Model of an ion on its second red and first blue sidebands with a Kerr term: lowest level of a sector

A doublet (σz = ±1, σ₊ = σ₋† = |↑⟩⟨↓|) couples to an untruncated oscillator a. In units of a's quantum,
H = a†a + 0.5σz + 0.5a†²a² + 0.25(a²σ₊ + a†²σ₋) + 0.8(a†σ₊ + aσ₋).
Enclose the lowest energy E among the states that H connects to |0,↓⟩ (no quanta).

Bounds are rounded outwards (lower ones down, upper ones up). Gaps, misses and percentage errors come from the printed numbers.

a²σ₊ annihilates |0,↓⟩, and a†σ₊ and a†²σ₋ alternately generate |0,↓⟩, |1,↑⟩, |3,↓⟩, |4,↑⟩, |6,↓⟩, …. In this chain d(n) = ⟨n|H|n⟩ and β(n) = ⟨n−1|H|n⟩², counting sites from 0.
|3j,↓⟩: d(2j) = 3j − 0.5 + 0.5(3j)(3j−1) = 4.5j² + 1.5j − 0.5, β(2j) = 0.0625(3j)(3j−1).
|3j+1,↑⟩: d(2j+1) = (3j+1) + 0.5 + 0.5(3j+1)(3j) = 4.5j² + 4.5j + 1.5, β(2j+1) = 0.64(3j+1).
Thus d = −0.5, 1.5, 5.5, 10.5, 20.5, 28.5, 44.5, 55.5, … and β = 0, 0.64, 0.375, 2.56, 1.875, 4.48, 4.5, 6.4, ….

For any weight q > 0, a link can lower the energy by at most qψ(n)² + (β/q)ψ(n−1)², by a completed square. So H ≥ diag R, with R(n) = d(n) − q(n) − β(n+1)/q(n+1) and q(0) = 0. The weights q(2j) = 2(3j) and q(2j+1) = 2(3j+1) give
R(2j) = 4.5j² + 1.5j − 0.5 − 2(3j) − 0.32 = 4.5j² − 4.5j − 0.82,
R(2j+1) = 4.5j² + 4.5j + 1.5 − 2(3j+1) − 0.03125(3j+2) = 4.5j² − 1.59375j − 0.5625.
So R = −0.82, −0.5625, −0.82, 2.34375, 8.18, … and E ≥ R(0) = −0.82.

Now keep sites 0 to 3 exact. For the tail, q(2j) = 2(3j) and q(2j+1) = 2.5(3j+1) give
R(2j) = 4.5j² + 1.5j − 0.5 − 2(3j) − 0.256 = 4.5j² − 4.5j − 0.756,
R(2j+1) = 4.5j² + 4.5j + 1.5 − 2.5(3j+1) − 0.03125(3j+2) = 4.5j² − 3.09375j − 1.0625.
Beyond site 3, R(n) ≥ R(4) = 8.244 ≥ x = −0.7877, so there the pivots of H − x, eliminated inwards by p(n) = d(n) − x − β(n+1)/p(n+1), are at least q(n). From q(4) = 12, rounding down:
p(3): 11.2877 − 1.875/12 → 11.1314
p(2): 6.2877 − 2.56/11.1314 → 6.0577
p(1): 2.2877 − 0.375/6.0577 → 2.2257
p(0): 0.2877 − 0.64/2.2257 → 0.0001
All are positive, so E ≥ −0.7877. The state ψ = (200, −72, 7, −1) has Σψ² = 45234 and Σdψ² = −20000 + 7776 + 269.5 + 10.5 = −11944, and the links subtract 2(14400√0.64 + 504√0.375 + 7√2.56) ≥ 23679.6, so ⟨H⟩ ≤ (−11944 − 23679.6)/45234 ≤ −0.7875.

The coupling lowers the level by S = d(0) − E ≈ 0.288. Each row is a separate certificate, whose pivots keep more digits than the worked ones.
last site kept | lower (pivots) | upper (chain cut there) | gap/S | time
1 | −0.7877 | −0.7806 | 0.025 | 3 ms
2 | −0.78759 | −0.78729 | 0.0010 | 4 ms
3 | −0.7875564 | −0.7875526 | 1.3e-5 | 5 ms
4 | −0.787554781 | −0.787554755 | 9.0e-8 | 3 ms

The bound −0.82 misses by 11% of S, of which 90.9% is ⟨R⟩ − R(0) and 9.1% the dropped squares. Uncertified, ⟨a†a⟩ ≈ 0.118 and ⟨σz⟩ ≈ −0.771.

Second-order perturbation theory about site 0 gives −0.5 − 0.64/2 ≈ −0.820, which is too low by 11% of S. Fourth order adds (0.64/2²)(0.64/2 − 0.375/6) ≈ 0.041, and the sum, −0.779, is too high by 3.0% of S.

With the couplings scaled by λ, new round weights, and the miss and S taken from each row's upper bound:
λ | bound from the least R | E | its miss/S
0.25 | −0.520000 | [−0.519842, −0.519841] | 0.80%
0.5 | −0.58000 | [−0.57760, −0.57759] | 3.1%
1.5 | −1.1000 | [−1.0880, −1.0879] | 2.1%
2 | −1.5240 | [−1.4480, −1.4479] | 8.0%
3 | −2.804 | [−2.291, −2.290] | 29%